Bosons in a Landau level at ν = 2 with V₀ and V₄ repulsion: bounds in the thermodynamic limit

Bosons are restricted to a Landau level of the infinite plane, at filling ν = 2. Pairs of relative angular momentum m have the energies V₀ = 1, V₂ = 0 and V₄ = 0.5, and the others none. The magnetic length is 1. Bound e, the least energy per particle of a translation-invariant state.

Bounds are rounded outwards (lower ones down, upper ones up). Gaps come from the printed numbers.

Uncorrelated bosons have e₀ = 2ν Σ V_m = 6. A condensate with one vortex per cell has e = ν Σ_G u(G) over the reciprocal lattice, with u = Σ V_m L_m(G²) exp(−G²/2) = (3/2 − 2 G² + (3/2) G⁴ − (1/3) G⁶ + (1/48) G⁸) exp(−G²/2). Averaged over translations, these bound e from above. Each u is taken at the unrounded G, and r collects the further shells and the rounding.
Triangular, G ≈ 0, 2.69, 4.67, 5.39: 2·[1.5 + 6·(−0.0965) + 6·0.0358 + 6·0.00391 + r] ≤ 2.320, with r ≈ 0.0003.
Square, G ≈ 0, 2.51, 3.54, 5.01: 2·[1.5 + 4·(−0.0891) + 4·0.133 + 4·0.0137 + r] ≤ 3.489, with r ≈ 0.014.

The pair projector on m has the Fourier transform 4π L_m(q²) exp(−q²/2), with Laguerre's L_m. A positive-definite interaction costs at least its Hartree energy less its self-energy, which for that projector is ν − (−1)^m per particle. Pairs with odd m don't occur, so their energies can be changed freely, and the others can be lowered. So use any pair energies w_m with w_m ≤ V_m for even m and P(x) = Σ w_m L_m(x) ≥ 0 for x = q² ≥ 0. Then e ≥ Σ_even w_m + 3 Σ_odd w_m.
With w₀, …, w₃ = 1, 0.17, 0, −0.02, Σ w_m L_m(x) = 1.15 − 0.11 x − 0.06 x²/2! + 0.02 x³/3!. An exact root count shows P ≥ 0, with a local minimum of 0.044 at q ≈ 2.73. So e ≥ 1·1 + 3·0.15 ≥ 1.450.

The table gives the best such bound, with w_m to six places, as more m are used, so its rows are separate certificates that can beat the more coarsely rounded working above. It also describes the dual optimum (uncertified): the rings where P = 0, which carry all its structure factor, and its pairs per particle in each channel, which would be 4 without correlations.
m ≤ | e ≥ | gap | first rings, q | pairs, m = 0, 2, … | time
1 | 1.000 | 36% | – | 1.00 | 80 ms
3 | 1.470 | 23% | 2.71 | 1.47, 7.32 | 0.1 s
5 | 1.506 | 22% | 2.61, 3.87 | 1.51, 6.84, 0 | 0.2 s
7 | 1.506 | 22% | 2.61, 3.87 | 1.51, 6.84, 0, 2.82 | 0.1 s
9 | 1.511 | 22% | 2.59, 3.63 | 1.51, 6.80, 0, 5.54 | 0.2 s
13 | 1.514 | 22% | 2.57, 3.40, 4.52 | 1.51, 6.78, 0, 6.16 | 0.2 s
21 | 1.514 | 22% | 2.57, 3.37, 4.17 | 1.51, 6.78, 0, 6.19 | 0.3 s
33 | 1.514 | 22% | 2.57, 3.36, 4.06 | 1.51, 6.78, 0, 6.19 | 0.9 s
So 1.514 ≤ e ≤ 2.320, with the lower bound from the row m ≤ 13, whose own certificate isn't printed. Gaps are shares of e₀ − 2.320 = 3.68, and include the trial state's error.

Other fillings, with m ≤ 21:
ν | e ≥ | e ≤ | best state tried
2/3 | 0.000 | 0.774 | triangular
3/2 | 0.936 | 1.740 | triangular
3 | 2.672 | 3.479 | triangular
6 | 6.150 | 6.958 | triangular
20 | 22.383 | 23.192 | triangular